Counting the levels of the smeared Cornell potential for strangeonium

In the continuum in three dimensions, H = −2∇² + V(r), in GeV and GeV⁻¹, for two quarks of mass 0.5, with V(r) = −0.6 erf(2r)/r + 0.18r. For E = 3.2, 2.6 and 2, limit the number N(ℓ) of levels below E with angular momentum ℓ, and the total Σ(2ℓ + 1)N(ℓ).

Limits and their constants are rounded outwards to the digits shown (lower ones down, upper ones up), before being turned into whole counts. The tables' limits and the percentages come from the printed numbers.

In t = ln r, N(ℓ) counts the levels of −d²/dt² − q below −λ², where λ = ℓ + ½ and q = r²(E − V)/2. At E = 3.2, q = 1.6r² − 0.09r³ + 0.3r erf(2r), which peaks at r ≈ 12 and vanishes at 18.0. As q ≤ 78.49 ≤ 9.5², only ℓ ≤ 8 can count (Hardy). Each nodal interval needs its own share of ∫q₊^p dt, where q₊ = max(q, 0) (Bargmann for p = 1, otherwise Glaser–Martin–Grosse–Thirring):
∫q₊ dt ≈ 89.556, times 1/2, gives N ≤ 44.78/λ
∫q₊² dt ≈ 4725.6, times 3/16, gives N ≤ 886.1/λ³
∫q₊⁴ dt ≈ 2.0066×10⁷, times 945/8192, gives N ≤ 2315000/λ⁷
Solvable wells in t, with y ∝ r^b, give both limits. Morse's c + A(2y − y²) has ⌈(√A − √(λ² − c))/|b| − ½⌉ levels. A negative count means none. Interval arithmetic proves:
(a) Aimed at ℓ = 0, y = (r/12)² allows q ≥ 78(2y − y²), so N ≥ ⌈3.915 − λ/2⌉.
(b) Aimed at ℓ = 0, y = (r/12)^(3/2) allows q ≤ 80(2y − y²), so N ≤ ⌈5.463 − 2λ/3⌉.
The table has the three integral limits that depend on λ, which are to be rounded down, and the lettered ones, which are to be rounded up. Then come the range that all the limits prove, and the true N from a validated node count.
ℓ | p=1 | p=2 | p=4 | (a) | (b) | proved | N
0 | 89.6 | 7090 | 297000000 | 3.66 | 5.13 | 4–6 | 5
1 | 29.9 | 263 | 136000 | 3.16 | 4.47 | 4–5 | 4
2 | 17.92 | 56.8 | 3800 | 2.66 | 3.80 | 3–4 | 4
3 | 12.8 | 20.7 | 360 | 2.16 | 3.13 | 3–4 | 3
4 | 9.96 | 9.73 | 61.96 | 1.66 | 2.47 | 2–3 | 3
5 | 8.15 | 5.33 | 15.3 | 1.16 | 1.80 | 2 | 2
6 | 6.89 | 3.23 | 4.73 | 0.66 | 1.13 | 1–2 | 1
7 | 5.98 | 2.11 | 1.74 | 0.16 | 0.47 | 1 | 1
8 | 5.27 | 1.45 | 0.73 | −0.34 | −0.20 | 0 | 0
The total, 135, is bracketed by 4 + 12 + 15 + 21 + 18 + 22 + 13 + 15 = 120 and 6 + 15 + 20 + 28 + 27 + 22 + 26 + 15 = 159. For ℓ ≤ 8, Bargmann alone allows 752, and all the integrals 535. Numerically, as λ rises from ½, N drops at λ ≈ 0.916, 2.721, 4.504, 6.262 and 7.999. These have Σλ ≈ 22.402 and Σλ³ ≈ 869.64, which are 50% and 98% of their Lieb–Thirring limits, 44.78 and 886.1.

At E = 2.6, q = 1.3r² − 0.09r³ + 0.3r erf(2r), which peaks at r ≈ 9.7 and vanishes at 14.7. As q ≤ 43.09 ≤ 7.5², only ℓ ≤ 6 can count. The integrals are about 49.489, 1431.5 and 1830900, so N ≤ 24.75/λ, 268.5/λ³ and 211300/λ⁷.
(a) Aimed at ℓ = 0, y = (r/9.7)² allows q ≥ 43(2y − y²), so N ≥ ⌈2.778 − λ/2⌉.
(b) Aimed at ℓ = 0, y = (r/9.7)^(3/2) allows q ≤ 44(2y − y²), so N ≤ ⌈3.923 − 2λ/3⌉.
ℓ | p=1 | p=2 | p=4 | (a) | (b) | proved | N
0 | 49.5 | 2150 | 27100000 | 2.52 | 3.59 | 3–4 | 3
1 | 16.5 | 79.6 | 12400 | 2.02 | 2.93 | 3 | 3
2 | 9.90 | 17.2 | 347 | 1.52 | 2.26 | 2–3 | 2
3 | 7.08 | 6.27 | 32.9 | 1.02 | 1.59 | 2 | 2
4 | 5.50 | 2.95 | 5.66 | 0.52 | 0.93 | 1 | 1
5 | 4.50 | 1.62 | 1.39 | 0.02 | 0.26 | 1 | 1
6 | 3.81 | 0.98 | 0.44 | −0.48 | −0.41 | 0 | 0
The total, 56, is bracketed by 3 + 9 + 10 + 14 + 9 + 11 = 56 and 4 + 9 + 15 + 14 + 9 + 11 = 62.

At E = 2, q = r² − 0.09r³ + 0.3r erf(2r), which peaks at r ≈ 7.6 and vanishes at 11.4. As q ≤ 20.54 ≤ 5.5², only ℓ ≤ 4 can count. The integrals are about 23.869, 328.25 and 95220, so N ≤ 11.94/λ, 61.55/λ³ and 10985/λ⁷.
(a) Aimed at ℓ = 0, y = (r/7.6)² allows q ≥ 20(2y − y²), so N ≥ ⌈1.736 − λ/2⌉.
(b) Aimed at ℓ = 0, y = (r/7.6)^(3/2) allows q ≤ 21(2y − y²), so N ≤ ⌈2.556 − 2λ/3⌉.
ℓ | p=1 | p=2 | p=4 | (a) | (b) | proved | N
0 | 23.9 | 493 | 1410000 | 1.48 | 2.23 | 2–3 | 2
1 | 7.96 | 18.3 | 643 | 0.98 | 1.56 | 1–2 | 2
2 | 4.78 | 3.94 | 17.998 | 0.48 | 0.89 | 1 | 1
3 | 3.42 | 1.44 | 1.71 | −0.02 | 0.23 | 0–1 | 1
4 | 2.66 | 0.68 | 0.30 | −0.52 | −0.44 | 0 | 0
The total, 20, is bracketed by 2 + 3 + 5 = 10 and 3 + 6 + 5 + 7 = 21.